Gap of a frustration-free condensate with 4 modes

N bosons with annihilators a, b, c, d have the Hamiltonian H/N, where H = B₁†B₁ + B₂†B₂ + B₃†B₃ + B₄†B₄ + B₅†B₅ + B₆†B₆ and
B₁ = 2ab − ac
B₂ = ad − 2b²
B₃ = 2ad − c²
B₄ = 2b² − bc
B₅ = 2bc − c²
B₆ = 2bd − cd
Bound the least nonzero level Δ as N → ∞.

All bounds are rounded outwards (lower ones down, upper ones up). The percentage width comes from the printed bounds.

H is a sum of positive terms hᵢⱼ, one for each pair of particles. On monomials in the creation operators it acts by differentiation, and is an integer matrix. It conserves n(b) + n(c) + 2n(d). Two particles: H = [[4,−2], [−2,1]] on ab,ac; H = [[5,−4,0,−4], [−2,16,−2,0], [0,−4,5,−4], [−2,0,−2,4]] on ad,b²,bc,c²; H = [[4,−2], [−2,1]] on bd,cd; and H = 0 on any other pair. So a pair term has norm at most 17.425.

Upper bounds. A condensate φ on which every B vanishes has zero energy. Move one boson to an eigenvector of the weighted sum of ∇B∇Bᵀ/|φ|². That state is an eigenstate of H/N up to an error of order 1/√N, so each nonzero eigenvalue x is at least Δ. A search for condensates with low x gave these examples. By amplitudes a:b:c:d,
1:0:0:0 has [[0,0,0,0], [0,4,−2,0], [0,−2,1,0], [0,0,0,5]], x²(x − 5)² = 0, so Δ ≤ 5.
0:0:0:1 has [[5,0,0,0], [0,4,−2,0], [0,−2,1,0], [0,0,0,0]], x²(x − 5)² = 0, so Δ ≤ 5.
8:6:12:9 has [[405,−216,−432,360], [−216,1876,−650,−192], [−432,−650,901,−384], [360,−192,−384,320]]/325, x²(325x − 1301)(325x − 2201) = 0, so Δ ≤ 4.004.
1:1:2:2 has [[20,−8,−16,10], [−8,56,−20,−4], [−16,−20,26,−8], [10,−4,−8,5]]/10, x²(10x − 41)(5x − 33) = 0, so Δ ≤ 41/10.
1:2:4:8 has [[320,−64,−128,40], [−64,404,−170,−8], [−128,−170,149,−16], [40,−8,−16,5]]/85, x²(85x − 389)(85x − 489) = 0, so Δ ≤ 389/85.

Lower bounds. H² sums products of pair terms that coincide (≥ 0), share one particle (T) or are disjoint (R ≥ 0). If T + tR ≥ κH for n particles and some fixed t, averaging over the n-subsets of N particles gives T + tR(n − 3)/(N − 3) ≥ κH(N − 2)/(n − 2). For large N the left side is at most H², so Δ ≥ κ/(n − 2). For n = 3, κ is the least generalized eigenvalue away from the zero mode. On the classes of connected states on which H acts, leaving out repeated spectra:
a²b,a²c: H = [[8,−4], [−4,2]], T = [[40,−20], [−20,10]], κ = 5
a²d,ab²,abc,ac²: H = [[10,−4,0,−4], [−4,24,−4,0], [0,−8,10,−8], [−4,0,−4,6]], T = [[50,−52,16,−28], [−52,312,−84,32], [32,−168,98,−72], [−28,32,−36,42]], 15κ³ − 367κ² + 2545κ − 5297 = 0, κ = 4.093
abd,acd,b³,b²c,bc²,c³: H = [[13,−4,−12,0,−4,0], [−4,7,0,−4,0,−12], [−2,0,48,−4,0,0], [0,−2,−12,26,−8,0], [−2,0,0,−8,14,−12], [0,−2,0,0,−4,12]], T = [[136,−60,−480,64,−72,96], [−60,46,96,−48,64,−120], [−80,16,1560,−212,24,0], [32,−24,−636,442,−200,72], [−36,32,72,−200,202,−204], [16,−20,0,24,−68,120]], κ = 2.228
So Δ ≥ 2.22.
For n = 4, t = 1, κ is the least generalized eigenvalue away from the zero mode. On the classes of connected states on which H acts, leaving out repeated spectra:
a³b,a³c: H = [[12,−6], [−6,3]], T + R = [[120,−60], [−60,30]], κ = 10
a³d,a²b²,a²bc,a²c²: H = [[15,−4,0,−4], [−6,32,−6,0], [0,−12,15,−12], [−6,0,−6,8]], T + R = [[150,−104,32,−56], [−156,768,−220,80], [96,−440,278,−200], [−84,80,−100,108]], 30κ³ − 1393κ² + 18860κ − 78276 = 0, κ = 8.616
a²bd,a²cd,ab³,ab²c,abc²,ac³: H = [[22,−6,−12,0,−4,0], [−6,13,0,−4,0,−12], [−4,0,60,−6,0,0], [0,−4,−18,35,−12,0], [−4,0,0,−12,20,−18], [0,−4,0,0,−6,15]], T + R = [[442,−180,−732,112,−132,144], [−180,172,144,−108,112,−228], [−244,48,2880,−476,72,0], [112,−108,−1428,1094,−520,216], [−132,112,216,−520,524,−492], [48,−76,0,72,−164,270]], κ = 6.851
the 9 states connected to a²d²: κ = 5.660
So Δ ≥ 2.83.

Lower bounds on Δ as n grows. Knabe's version uses only the n-particle gap ε and the pair term's norm, and the other columns are κ/(n − 2):
n | largest matrix | gap ε of H ≥ | Knabe (ε − 17.425)/(n − 2) | t = 0 | t = 1 | t = 100 | seconds
3 | 6 | 8.916 | none | 2.22 | 2.22 | 2.22 | 0.05
4 | 9 | 12.82 | none | 2.42 | 2.83 | 3.60 | 0.07
5 | 12 | 16.89 | none | 2.56 | 3.16 | 3.77 | 0.08
7 | 20 | 25.03 | 1.521 | 2.74 | 3.47 | 3.87 | 0.1
10 | 36 | 37.11 | 2.46 | 2.87 | 3.66 | 3.927 | 0.2
15 | 72 | 57.15 | 3.05 | 2.98 | 3.78 | 3.956 | 0.4
25 | 182 | 97.18 | 3.46 | 3.06 | 3.87 | 3.976 | 2

So 3.976 ≤ Δ ≤ 4.004, a width of 0.70% of the upper bound. A worst state (uncertified) at n = 25, t = 100 has mean composition 22:11:45:22%, against 20:11:44:25% for the best condensate above.